Two-electron density-matrix bounds for cyanogen bromide (BrCN) with C–Br at 3 Å, (8e, 7o)

The model geometry is linear, with these bond lengths in Å: C–Br 1.78; C–N 1.16. From there C–Br is set to 3 Å, the pieces moving rigidly. H is the Coulomb Hamiltonian of 8 electrons in the 7 natural orbitals of a ¹A₁ CASSCF/def2-SVP solution, with 20 inner orbitals (11 a₁, 1 a₂, 4 b₁, 4 b₂) kept full. This finite model is defined by its integrals in double precision, and its lower bounds say nothing about the continuum.

Orbitals (C2v labels; main atomic weights):
1 (a₁): σ(C–N); N 2s 71%, C 2p 23%
2 (a₁): σ(C–N); N 2p 68%, C 2s 24%
3 (b₁), 4 (b₂): π(C–N); N 2p 54%, C 2p 46%
5 (b₁), 6 (b₂): π*(C–N); C 2p 53%, N 2p 46%
7 (a₁): σ*(C–Br, C–N); C 2s 39%, N 2p 26%

The determinant Φ with occupations |2222000⟩ lies at −2664.1174 hartree. E is H's lowest singlet eigenvalue, in millihartree (mEh) from there, and −E will be called the correlation energy. How closely does each positivity condition bound E, and what does it forbid?

Energy bounds are rounded outwards (lower ones down, upper ones up). The gaps and percentages that follow come from the printed numbers, and are rounded down where marked ≥.

⟨H⟩ is linear in the one- and two-electron density matrices (the moments), so its minimum under conditions that every state obeys is a lower bound, here certified in interval arithmetic. The minimizing moments are called the optimum. With annihilators a, occupations n = a†a and their total N, ⟨B†B⟩ ≥ 0 for any linear combination B of monomials aa (D), a†a† (Q) or a†a (G). For aaa (T1) or a†aa (T2), the three-electron terms cancel in ⟨B†B + BB†⟩ ≥ 0. The moments are spin-invariant, and obey the sum rules ⟨X(N − 8)⟩ = ⟨XS_z⟩ = 0 for X = 1 or a†a. So the 8 electrons form 10 singlet and 18 triplet pairs, and the 6 holes 6 and 9. The 209 distinct moments fill blocks of these sizes.
operators | A₁ | A₂ | B₁ | B₂
D, Q, spin 0 | 12 | 4 | 6 | 6
D, Q, spin 1 | 5 | 4 | 6 | 6
G, spin 0 | 17 | 8 | 12 | 12
G, spin 1 | 17 | 8 | 12 | 12
T1, spin 1/2 | 32 | 24 | 28 | 28
T1, spin 3/2 | 7 | 12 | 8 | 8
T2, spin 1/2 | 99 | 72 | 86 | 86
T2, spin 3/2 | 39 | 36 | 36 | 36

H couples Φ by V = 256 mEh to a function with occupations |2211110⟩ that lies Δ = 1233 above it, so those two alone reach about Δ/2 − √(V² + Δ²/4) = −51. Full CI (142 ¹A₁ functions) gives a state Ψ with the leading weights |2222000⟩ 0.924, |2211110⟩ 0.019, |2202200⟩ 0.015, |2220020⟩ 0.015, |2112101⟩ 0.0079, |2121011⟩ 0.0079 and occupations 1.995, 1.972, 1.937, 1.937, 0.067, 0.067, 0.025. Ψ proves E ≤ −135.134 and is numerically exact, so a lower bound's gap to that is its own slack. Among cheaper upper bounds, CISD (30 functions) gives −125.5, CISDT (72 functions) gives −126.0 and CISDTQ (121 functions) gives −134.949.

In the ladder, Pauli caps each spin orbital at one electron. An eigenvalue is the least value of a condition's mean square over B with coefficients of norm 1, and the last column has those below −10⁻⁵ of the next two conditions, at each optimum.
conditions | E ≥ | gap | gap over −E | seconds | eigenvalues
D | −4097 | 3961.866 | 2932% | 0.02 | Q −2.8, G −11
D+Pauli | −2858 | 2722.866 | 2015% | 0.02 | Q −1.0, G −6.0
DQ | −759 | 623.866 | 462% | 0.03 | G −1.3, T1 −0.29
DG | −162.8 | 27.666 | 20% | 0.04 | Q −0.057, T1 −0.044
DQG | −142.79 | 7.656 | 5.7% | 0.06 | T1 −0.0047, T2 −0.0068
DQG+T1 | −139.97 | 4.836 | 3.6% | 0.1 | T2 −0.0021
DQG+T2 | −136.075 | 0.941 | 0.70% | 0.4 | –
DQG+T1+T2 | −136.075 | 0.941 | 0.70% | 0.5 | –

D alone lets orbital 2 [σ(C–N)] hold 3.75 electrons, and Pauli closes 31% of the D gap.

The D+Pauli optimum violates Q, for example on orbitals 1, 2 [σ(C–N)]. Take B₁ = a†₂↑a†₂↓ and B₂ = a†₁↑a†₁↓.
rounded mean of | Ψ | D+Pauli
B₁†B₁ = (1−n₂↑)(1−n₂↓) = 1 − n₂↑ − n₂↓ + n₂↑n₂↓ | 0.005 | 1.152
B₂†B₂ = (1−n₁↑)(1−n₁↓) = 1 − n₁↑ − n₁↓ + n₁↑n₁↓ | 0.002 | 1.110
B₁†B₂ = a₂↓a₂↑a†₁↑a†₁↓ = a†₁↑a†₁↓a₂↓a₂↑ | 0.002 | −2.096
In the last column the cross term's size exceeds the Cauchy–Schwarz limit √(1.152×1.110) = 1.131. For B = B₁ + B₂, ⟨B†B⟩ = 1.152 + 1.110 − 2×2.096 = −1.930, against 0.011 in Ψ. In all, Q closes 77% of the D+Pauli gap. Imposing this 2×2 block alone gives E ≥ −2673, or 8.8% of the gain from Q. All of Q on these 2 orbitals gives E ≥ −2504, or 17% of that gain.

The DQ optimum violates G, for example on orbitals 3, 4 [π(C–N)] and 5, 6 [π*(C–N)]. Take B₁ = a†₅↓a₃↓, B₂ = a†₆↓a₄↓ and B₃ = a†₃↑a₅↑.
rounded mean of | Ψ | DQ
B₁†B₁ = n₃↓(1−n₅↓) = n₃↓ − n₃↓n₅↓ | 0.965 | 0.856
B₂†B₂ = n₄↓(1−n₆↓) = n₄↓ − n₄↓n₆↓ | 0.965 | 0.856
B₃†B₃ = (1−n₃↑)n₅↑ = n₅↑ − n₃↑n₅↑ | 0.029 | 0.142
B₁†B₂ = a†₃↓a₅↓a†₆↓a₄↓ = −a†₃↓a†₆↓a₅↓a₄↓ | 0.023 | 0.000
B₁†B₃ = a†₃↓a₅↓a†₃↑a₅↑ = a†₃↑a†₃↓a₅↓a₅↑ | −0.125 | −0.353
B₂†B₃ = a†₄↓a₆↓a†₃↑a₅↑ = a†₃↑a†₄↓a₆↓a₅↑ | −0.081 | −0.349
For B = B₁ + B₂ + 2B₃, the last column gives ⟨B†B⟩ = 0.856 + 0.856 + 4×0.142 + 2×0.000 − 4×0.353 − 4×0.349 = −0.528, against 1.268 in Ψ. In all, G closes 99% of the DQ gap. Imposing this 3×3 block alone gives E ≥ −731, or 4.5% of the gain from G. All of G on these 4 orbitals gives E ≥ −494, or 43% of that gain.

The DG optimum violates Q, for example on orbitals 1 [σ(C–N)], 4 [π(C–N)] and 6 [π*(C–N)]. Take B₁ = a†₆↑a†₆↓, B₂ = a†₄↑a†₄↓ and B₃ = a†₁↑a†₁↓.
rounded mean of | Ψ | DG
B₁†B₁ = (1−n₆↑)(1−n₆↓) = 1 − n₆↑ − n₆↓ + n₆↑n₆↓ | 0.953 | 0.950
B₂†B₂ = (1−n₄↑)(1−n₄↓) = 1 − n₄↑ − n₄↓ + n₄↑n₄↓ | 0.017 | 0.017
B₃†B₃ = (1−n₁↑)(1−n₁↓) = 1 − n₁↑ − n₁↓ + n₁↑n₁↓ | 0.002 | 0.006
B₁†B₂ = a₆↓a₆↑a†₄↑a†₄↓ = a†₄↑a†₄↓a₆↓a₆↑ | −0.125 | −0.143
B₁†B₃ = a₆↓a₆↑a†₁↑a†₁↓ = a†₁↑a†₁↓a₆↓a₆↑ | −0.025 | −0.083
B₂†B₃ = a₄↓a₄↑a†₁↑a†₁↓ = a†₁↑a†₁↓a₄↓a₄↑ | 0.004 | −0.004
For B = B₁ + 3B₂ + 3B₃, the last column gives ⟨B†B⟩ = 0.950 + 9×0.017 + 9×0.006 − 6×0.143 − 6×0.083 − 18×0.004 = −0.271, against 0.296 in Ψ. In all, Q closes 72% of the DG gap. Imposing this 3×3 block alone gives E ≥ −161.3, or 7.5% of the gain from Q. All of Q on these 3 orbitals gives E ≥ −160.6, or 11% of that gain.

The DQG optimum violates T1, for example on orbitals 1, 2 [σ(C–N)], 3 [π(C–N)] and 5 [π*(C–N)]. Take B₁ = a₃↑a₁↓a₁↑, B₂ = a₃↑a₂↓a₂↑ and B₃ = a₅↓a₅↑a₃↑ (braces are anticommutators).
rounded mean of | Ψ | DQG
{B₁†, B₁} = n₁↑n₁↓n₃↑ + (1−n₁↑)(1−n₁↓)(1−n₃↑) = 1 − n₁↑ − n₁↓ − n₃↑ + n₁↑n₁↓ + n₁↑n₃↑ + n₁↓n₃↑ | 0.9652 | 0.9624
{B₂†, B₂} = n₂↑n₂↓n₃↑ + (1−n₂↑)(1−n₂↓)(1−n₃↑) | 0.9512 | 0.9495
{B₃†, B₃} = n₃↑n₅↑n₅↓ + (1−n₃↑)(1−n₅↑)(1−n₅↓) | 0.0029 | 0.0020
{B₁†, B₂} = [n₃↑ + (1−n₃↑)]a†₁↑a†₁↓a₂↓a₂↑ = a†₁↑a†₁↓a₂↓a₂↑ | 0.0024 | 0.0027
{B₁†, B₃} = [n₃↑ + (1−n₃↑)]a†₁↑a†₁↓a₅↓a₅↑ = a†₁↑a†₁↓a₅↓a₅↑ | −0.0246 | −0.0255
{B₂†, B₃} = [n₃↑ + (1−n₃↑)]a†₂↑a†₂↓a₅↓a₅↑ = a†₂↑a†₂↓a₅↓a₅↑ | −0.0299 | −0.0460
For B = B₁ + B₂ + 22B₃, the last column gives ⟨B†B + BB†⟩ = 0.9624 + 0.9495 + 484×0.0020 + 2×0.0027 − 44×0.0255 − 44×0.0460 = −0.2607, against 0.9268 in Ψ. In all, T1 closes 37% of the DQG gap. Imposing this 3×3 block alone gains next to nothing. All of T1 on these 4 orbitals gives E ≥ −142.72, or 2.5% of the gain from T1.

The DQG optimum violates T2, for example on orbitals 2 [σ(C–N)], 3, 4 [π(C–N)], 5, 6 [π*(C–N)] and 7 [σ*(C–Br, C–N)]. Take B₁ = a†₃↓a₄↓a₄↑, B₂ = a†₅↓a₆↑a₄↓ and B₃ = a†₅↓a₇↑a₂↓, with {B₁†, B₃} = 0.
rounded mean of | Ψ | DQG
{B₁†, B₁} = (1−n₃↓)n₄↑n₄↓ + n₃↓(1−n₄↑)(1−n₄↓) = n₃↓ − n₃↓n₄↑ − n₃↓n₄↓ + n₄↑n₄↓ | 0.0357 | 0.0379
{B₂†, B₂} = n₄↓(1−n₅↓)n₆↑ + (1−n₄↓)n₅↓(1−n₆↑) | 0.0111 | 0.0075
{B₃†, B₃} = n₂↓(1−n₅↓)n₇↑ + (1−n₂↓)n₅↓(1−n₇↑) | 0.0081 | 0.0073
{B₁†, B₂} = −[n₄↓ + (1−n₄↓)]a†₄↑a†₅↓a₆↑a₃↓ = −a†₄↑a†₅↓a₆↑a₃↓ | 0.0152 | 0.0160
{B₂†, B₃} = [(1−n₅↓) + n₅↓]a†₄↓a†₆↑a₇↑a₂↓ = a†₄↓a†₆↑a₇↑a₂↓ | −0.0024 | −0.0041
For B = B₁ − 2B₂ − B₃, the last column gives ⟨B†B + BB†⟩ = 0.0379 + 4×0.0075 + 0.0073 − 4×0.0160 − 4×0.0041 = −0.0052, against 0.0178 in Ψ. In all, T2 closes 88% of the DQG gap. Imposing this 3×3 block alone gives E ≥ −142.77, or 0.3% of the gain from T2. All of T2 on these 6 orbitals gives E ≥ −140.88, or 28% of that gain.

The DQG+T1 optimum violates T2, for example on orbitals 2 [σ(C–N)], 3, 4 [π(C–N)], 5, 6 [π*(C–N)] and 7 [σ*(C–Br, C–N)]. Take B₁ = a†₄↓a₆↑a₃↑, B₂ = a†₂↓a₇↑a₃↑, B₃ = a†₆↓a₆↑a₅↑ and B₄ = a†₇↓a₇↑a₅↑, with {B₁†, B₄} = {B₂†, B₃} = 0.
rounded mean of | Ψ | DQG+T1
{B₁†, B₁} = n₃↑(1−n₄↓)n₆↑ + (1−n₃↑)n₄↓(1−n₆↑) = n₄↓ − n₃↑n₄↓ + n₃↑n₆↑ − n₄↓n₆↑ | 0.03552 | 0.03956
{B₂†, B₂} = (1−n₂↓)n₃↑n₇↑ + n₂↓(1−n₃↑)(1−n₇↑) | 0.02857 | 0.03119
{B₃†, B₃} = n₅↑n₆↑(1−n₆↓) + (1−n₅↑)(1−n₆↑)n₆↓ | 0.00925 | 0.00943
{B₄†, B₄} = n₅↑n₇↑(1−n₇↓) + (1−n₅↑)(1−n₇↑)n₇↓ | 0.00640 | 0.00623
{B₁†, B₂} = −[n₃↑ + (1−n₃↑)]a†₂↓a†₆↑a₇↑a₄↓ = −a†₂↓a†₆↑a₇↑a₄↓ | 0.00468 | 0.00527
{B₁†, B₃} = [n₆↑ + (1−n₆↑)]a†₃↑a†₆↓a₅↑a₄↓ = a†₃↑a†₆↓a₅↑a₄↓ | −0.01515 | −0.01708
{B₂†, B₄} = [n₇↑ + (1−n₇↑)]a†₃↑a†₇↓a₅↑a₂↓ = a†₃↑a†₇↓a₅↑a₂↓ | −0.01023 | −0.01140
{B₃†, B₄} = [n₅↑ + (1−n₅↑)]a†₆↑a†₇↓a₇↑a₆↓ = a†₆↑a†₇↓a₇↑a₆↓ | −0.00260 | −0.00320
For B = B₁ + B₂ + 3B₃ + 3B₄, the last column gives ⟨B†B + BB†⟩ = 0.03956 + 0.03119 + 9×0.00943 + 9×0.00623 + 2×0.00527 − 6×0.01708 − 6×0.01140 − 18×0.00320 = −0.00625, against 0.01522 in Ψ. In all, T2 closes 81% of the DQG+T1 gap. Imposing this 4×4 block alone gives E ≥ −139.92, or 1.3% of the gain from T2. All of T2 on these 6 orbitals gives E ≥ −139.27, or 18% of that gain.

The optima's moments, here and above, are uncertified. In this selection, n with no arrow counts both spins, and S is an orbital's spin.
rounded mean of | Ψ | DQG+T1+T2 | DQG+T1 | DQG | DQ
n₁ | 1.995 | 1.995 | 1.994 | 1.992 | 1.989
n₂ | 1.972 | 1.972 | 1.971 | 1.969 | 1.715
n₃, n₄ | 1.937 | 1.936 | 1.932 | 1.930 | 1.716
n₅, n₆ | 0.067 | 0.068 | 0.072 | 0.075 | 0.288
n₇ | 0.025 | 0.026 | 0.028 | 0.029 | 0.289
a†₅↑a†₅↓a₃↓a₃↑ | −0.125 | −0.126 | −0.130 | −0.128 | −0.353
a†₇↑a†₇↓a₂↓a₂↑ | −0.049 | −0.049 | −0.050 | −0.043 | −0.353
a†₅↑a†₅↓a₂↓a₂↑ | −0.030 | −0.030 | −0.033 | −0.046 | −0.012
S₃·S₅ | −0.016 | −0.016 | −0.018 | −0.016 | 0.000
S₂·S₇ | −0.010 | −0.010 | −0.011 | −0.010 | −0.002

So −136.075 ≤ E ≤ −135.134. CISD provably holds at least 125.5/142.79 ≥ 87.8% of the correlation energy by DQG, and 125.5/136.075 ≥ 92.2% by DQG+T1+T2.